A sum of squares for the XY model in a field on an infinite chain with third-neighbour bonds

Each site has a spin ½ with Pauli matrices X, Y, Z, and a string is a product of these. H is the sum of h over all shifts of the site numbers. Enclose the ground-state energy per site, e₀, for
  (a) h = −X₁X₂ − X₁X₄ − 4Y₁Y₂ − 4Y₁Y₄ − Z₁
  (b) h = −2X₁X₂ − 2X₁X₄ + Y₁Y₂ + Y₁Y₄ − 4Z₁
  (c) h = −3X₁X₂ − 3X₁X₄ − 2Y₁Y₂ − 2Y₁Y₄ − X₁

Bounds are rounded outwards (lower ones down, upper ones up). Unless stated otherwise, percentages come from the rounded numbers as printed.

(a) Giving each term its own lowest eigenvalue, e₀ ≥ −11. The aim is to write the energy as a constant plus squares A†A, whose means cannot be negative. H is unchanged by shifts. Average the ground state over them, and write ≃ between operators that then have equal means. In A†A, two strings with real coefficients leave a cross term only if they commute, and a relative factor i reverses that. Take
  A₁ = 10 − 2X₁X₄ − 4Y₃Y₄ − 5Y₄Y₅ − Z₄
    A₁² = 146 − 40X₁X₄ − 80Y₃Y₄ − 100Y₄Y₅ − 20Z₄ + 40Y₃Y₅ ≃ 146 − 40X₁X₄ − 180Y₁Y₂ − 20Z₁ + 40Y₁Y₃
  A₂ = 10Y₂ − 2Y₄ − 8Y₅ − iX₂ + 2iX₁Z₂
    A₂†A₂ = 173 − 40Y₂Y₄ − 160Y₂Y₅ − 20Z₂ − 40X₁X₂ + 32Y₄Y₅ ≃ 173 − 40Y₁Y₃ − 160Y₁Y₄ − 20Z₁ − 40X₁X₂ + 32Y₁Y₂
Let W = A₁² + A₂†A₂, and compare it with the energy term by term:
operator | coefficient in W | in 40h
X₁X₂ | −40 | −40
X₁X₄ | −40 | −40
Y₁Y₂ | −180 + 32 = −148 | −160
Y₁Y₄ | −160 | −160
Z₁ | −20 − 20 = −40 | −40
Y₁Y₃ | 40 − 40 = 0 | 0
1 | 146 + 173 = 319 | 0
So 40h ≃ W − 319 − 12Y₁Y₂. As ⟨W⟩ ≥ 0 and no string's mean exceeds 1 in size, e₀ ≥ (−319 − 12)/40 = −8.275.

For an upper bound, take the state (unnormalized, with Z = 1 on ↑), repeated every two sites:
  7|↑↑⟩ + 7i|↑↓⟩ + 7i|↓↑⟩ − 6|↓↓⟩ on sites 1 and 2, with ⟨X₁⟩ = ⟨X₂⟩ = 0, ⟨Y₁⟩ = ⟨Y₂⟩ = ⟨Y₁Y₂⟩ = 182/183, ⟨Z₁⟩ = ⟨Z₂⟩ = 13/183, ⟨X₁X₂⟩ = 14/183
A term's mean is the product of its parts' means in the blocks. The terms of h and of its shift by 1 give e₀ ≤ [−14/183 − 4·(182/183) − 4·(182/183)·(182/183) − 13/183 − 4·(182/183)·(182/183) − 4·(182/183)·(182/183) − 13/183]/2 ≤ −8.0329.

Hence −8.275 ≤ e₀ ≤ −8.0329, a gap of 3.0% of the trial energy's depth below the spectrum's mean (at 0). A ring of 12 sites gives −8.072 (uncertified). Of the unrounded lower bound's slack in that ring, in shares rounded to add up, the squares in turn hold 53%, 46%, and the leftover terms 1%.

(b) Term by term, e₀ ≥ −10. Average as before. Take
  A₁ = 10 − 2X₁X₂ − 6X₂X₅ + 3Y₂Y₃ − 6Z₂
    A₁² = 185 − 40X₁X₂ − 120X₂X₅ + 60Y₂Y₃ − 120Z₂ + 24X₁X₅ ≃ 185 − 40X₁X₂ − 120X₁X₄ + 60Y₁Y₂ − 120Z₁ + 24X₁X₅
  A₂ = 2Y₁ + 2Y₄ − 2iX₄ + iZ₁X₄ − iX₁Z₄ + iX₃Z₄ + iZ₄X₅
    A₂†A₂ = 16 + 6Y₁Y₄ − 8Z₄ − 4X₃X₄ − 4X₄X₅ − 4Z₁ − 2X₁X₃ − 2X₁X₅ + 2X₃X₅ ≃ 16 + 6Y₁Y₄ − 12Z₁ − 8X₁X₂ − 2X₁X₅
Let W = A₁² + 10A₂†A₂:
operator | in W | in 60h
X₁X₂ | −40 + 10·(−8) = −120 | −120
X₁X₄ | −120 | −120
Y₁Y₂ | 60 | 60
Y₁Y₄ | 10·6 = 60 | 60
Z₁ | −120 + 10·(−12) = −240 | −240
X₁X₅ | 24 + 10·(−2) = 4 | 0
1 | 185 + 10·16 = 345 | 0
So 60h ≃ W − 345 − 4X₁X₅. Thus e₀ ≥ (−345 − 4)/60 = −349/60 ≥ −5.8167.

For an upper bound, take the state, repeated every two sites:
  6|↑↑⟩ + 3|↑↓⟩ + 3|↓↑⟩ + 2|↓↓⟩ on sites 2 and 5, with ⟨X₂⟩ = ⟨X₅⟩ = 24/29, ⟨Y₂⟩ = ⟨Y₅⟩ = 0, ⟨Z₂⟩ = ⟨Z₅⟩ = 16/29, ⟨X₂X₅⟩ = 21/29, ⟨Y₂Y₅⟩ = −3/29
The terms of h and of its shift by 1 give e₀ ≤ [−2·(24/29)·(24/29) − 2·(24/29)·(24/29) − 4·(16/29) − 2·(24/29)·(24/29) − 2·(21/29) − 3/29 − 4·(16/29)]/2 = −8473/1682 ≤ −5.0374.

Hence −5.8167 ≤ e₀ ≤ −5.0374, a gap of 15% of the trial energy's depth below the spectrum's mean (at 0). A ring of 12 sites gives −5.261. The squares hold 47%, 47%, and the leftover terms 6%.

(c) Term by term, e₀ ≥ −11. Average as before. Take
  A₁ = 10 − 6X₁X₂ − 2Y₂Y₃ − 4Y₂Y₅ − 4X₂ − Y₂Y₄
    A₁² = 173 − 120X₁X₂ − 40Y₂Y₃ − 80Y₂Y₅ − 80X₂ − 20Y₂Y₄ + 48X₁ + 16Y₃Y₅ + 4Y₃Y₄ + 8Y₄Y₅ ≃ 173 − 120X₁X₂ − 28Y₁Y₂ − 80Y₁Y₄ − 32X₁ − 4Y₁Y₃
  A₂ = 6 − 5X₁X₄ − Y₃Y₄ − Y₄Y₅ − X₄
    A₂² = 64 − 60X₁X₄ − 12Y₃Y₄ − 12Y₄Y₅ − 12X₄ + 10X₁ + 2Y₃Y₅ ≃ 64 − 60X₁X₄ − 24Y₁Y₂ − 2X₁ + 2Y₁Y₃
Let W = A₁² + 2A₂²:
operator | in W | in 40h
X₁X₂ | −120 | −120
X₁X₄ | 2·(−60) = −120 | −120
Y₁Y₂ | −28 + 2·(−24) = −76 | −80
Y₁Y₄ | −80 | −80
X₁ | −32 + 2·(−2) = −36 | −40
Y₁Y₃ | −4 + 2·2 = 0 | 0
1 | 173 + 2·64 = 301 | 0
So 40h ≃ W − 301 − 4Y₁Y₂ − 4X₁. Thus e₀ ≥ (−301 − 4 − 4)/40 = −7.725.

For an upper bound, take the state, repeated every two sites:
  6|↑↑⟩ + 7|↑↓⟩ + 7|↓↑⟩ + 6|↓↓⟩ on sites 2 and 3, with ⟨X₂⟩ = ⟨X₃⟩ = 84/85, ⟨Y₂⟩ = ⟨Y₃⟩ = 0, ⟨X₂X₃⟩ = 1, ⟨Y₂Y₃⟩ = 13/85
The terms of h and of its shift by 1 give e₀ ≤ [−3·(84/85)·(84/85) − 3·(84/85)·(84/85) − 84/85 − 3 − 3·(84/85)·(84/85) − 2·(13/85) − 84/85]/2 ≤ −7.0359.

Hence −7.725 ≤ e₀ ≤ −7.0359, a gap of 9.8% of the trial energy's depth below the spectrum's mean (at 0). A ring of 12 sites gives −7.216. The squares hold 66%, 16%, and the leftover terms 18%.